One electron in SO₄⁴⁷⁺, with neighbouring nuclei 0.5 bohr apart

Nuclei of charges 16, 8, 8, 8 and 8 are fixed with the last four 0.5 bohr from the first, in tetrahedral directions. In atomic units and in the continuum, an electron has h = −∇²/2 − Σ Zₖ/rₖ. Bound its lowest level E.

Final and intermediate bounds are rounded outwards (lower ones down, upper ones up), with their coefficients rounded in the safe direction and distances between nuclei down. Gaps come from the printed bounds.

1. The united atom. With kinetic shares 1/3, 1/6, 1/6, 1/6, 1/6, h is an average of atoms of charge 48, so E ≥ −48²/2 = −1152.

2. A ball around each nucleus. For any vector field F, −∇² ≥ div F − F². Take F outward, of size Z(1 − x²) with x = r/a, in disjoint balls of radius a, and zero outside. In a ball that leaves the potential −W, with W ≤ Z²(1 − x²)²/2 + 2Zx/a + Σ Zₖ/(dₖ − ax), summed over the other nuclei at distances dₖ. That sum is convex, so it lies below its chord. The resulting quartic is convex for x ≥ 0.6, and below that x² − x⁴/2 ≥ 0.82x². Outside the balls the attraction is harmonic, so it peaks on a surface, where it's below W. Hence E ≥ −max W.
Nucleus 1, a = 0.25: the chord runs from 32/0.5 = 64 to 32/0.25 = 128, so
W ≤ 192 + 192x − 256x² + 128x⁴ ≤ max(192 + 192²/(4·209.92), 256) = 256.
Nuclei 2, 3, 4 and 5, a = 0.25: the chord runs from 16/0.5 + 24/0.8164 ≤ 61.40 to 16/0.25 + 24/0.5664 ≤ 106.4, so
W ≤ 93.4 + 109x − 64x² + 32x⁴ ≤ max(93.4 + 0.6·109 − 0.36·52.48, 170.4) = 170.4.
So E ≥ −256.

3. A trial state. Put e^(−s) at nucleus 1, with s = 16r. Its kinetic energy is (1/2)·16², and its potential is 16·v(s), with v = 1/s − (1/s + 1)e^(−2s).
Charge 16 at the centre: v = 1.
Charge 32 at distance 0.5: s = 8 and v ≥ 0.12499.
So E ≤ (1/2)·16² − 16·(16 + 32·0.12499) ≤ −191.9.

Result: −256 ≤ E ≤ −191.9. Relative to the trial state's total binding, 191.9, the gaps are 500% (united atom) and 33.4% (balls). The nuclei repel by 512/0.5 + 384/(0.5√(8/3)) ≥ 1494.3, so the total is at least 1238.3, above the −128 of separated nuclei.

Second case. Nuclei of charges 16, 8, 8, 8 and 8 are fixed with the last four 0.8 bohr from the first, in tetrahedral directions.

1. The united atom. As in the last case.

2. A ball around each nucleus.
Nucleus 1, a = 0.4: the chord runs from 32/0.8 = 40 to 32/0.4 = 80, so
W ≤ 168 + 120x − 256x² + 128x⁴ ≤ max(168 + 120²/(4·209.92), 160) ≤ 185.2.
Nuclei 2, 3, 4 and 5, a = 0.4: the chord runs from 16/0.8 + 24/1.306 ≤ 38.38 to 16/0.4 + 24/0.906 ≤ 66.50, so
W ≤ 70.38 + 68.12x − 64x² + 32x⁴ ≤ max(70.38 + 0.6·68.12 − 0.36·52.48, 106.5) = 106.5.
So E ≥ −185.2.

3. A trial state. Put e^(−s) at nucleus 1, with s = 16r. Its kinetic energy is (1/2)·16², and its potential is 16·v(s), with v = 1/s − (1/s + 1)e^(−2s).
Charge 16 at the centre: v = 1.
Charge 32 at distance 0.8: s = 12.8 and v ≥ 0.078124.
So E ≤ (1/2)·16² − 16·(16 + 32·0.078124) ≤ −167.9.

Result: −185.2 ≤ E ≤ −167.9. Relative to the trial state's total binding, 167.9, the gaps are 586% (united atom) and 10.3% (balls). The nuclei repel by 512/0.8 + 384/(0.8√(8/3)) ≥ 933.9, so the total is at least 748.7, above the −128 of separated nuclei.

Third case. Nuclei of charges 16, 8, 8, 8 and 8 are fixed with the last four 1.2 bohr from the first, in tetrahedral directions.

1. The united atom. As in the last case.

2. A ball around each nucleus.
Nucleus 1, a = 0.6: the chord runs from 32/1.2 ≤ 26.67 to 32/0.6 ≤ 53.34, so
W ≤ 154.67 + 80.01x − 256x² + 128x⁴ ≤ max(154.67 + 80.01²/(4·209.92), 106.68) ≤ 162.3.
Nuclei 2, 3, 4 and 5, a = 0.6: the chord runs from 16/1.2 + 24/1.959 ≤ 25.59 to 16/0.6 + 24/1.359 ≤ 44.33, so
W ≤ 57.59 + 45.41x − 64x² + 32x⁴ ≤ max(57.59 + 45.41²/(4·52.48), 71) = 71.
So E ≥ −162.3.

3. A trial state. Put e^(−s) at nucleus 1, with s = 16r. Its kinetic energy is (1/2)·16², and its potential is 16·v(s), with v = 1/s − (1/s + 1)e^(−2s).
Charge 16 at the centre: v = 1.
Charge 32 at distance 1.2: s = 19.2 and v ≥ 0.052083.
So E ≤ (1/2)·16² − 16·(16 + 32·0.052083) ≤ −154.6.

Result: −162.3 ≤ E ≤ −154.6. Relative to the trial state's total binding, 154.6, the gaps are 645% (united atom) and 5.0% (balls). The nuclei repel by 512/1.2 + 384/(1.2√(8/3)) ≥ 622.6, so the total is at least 460.3, above the −128 of separated nuclei.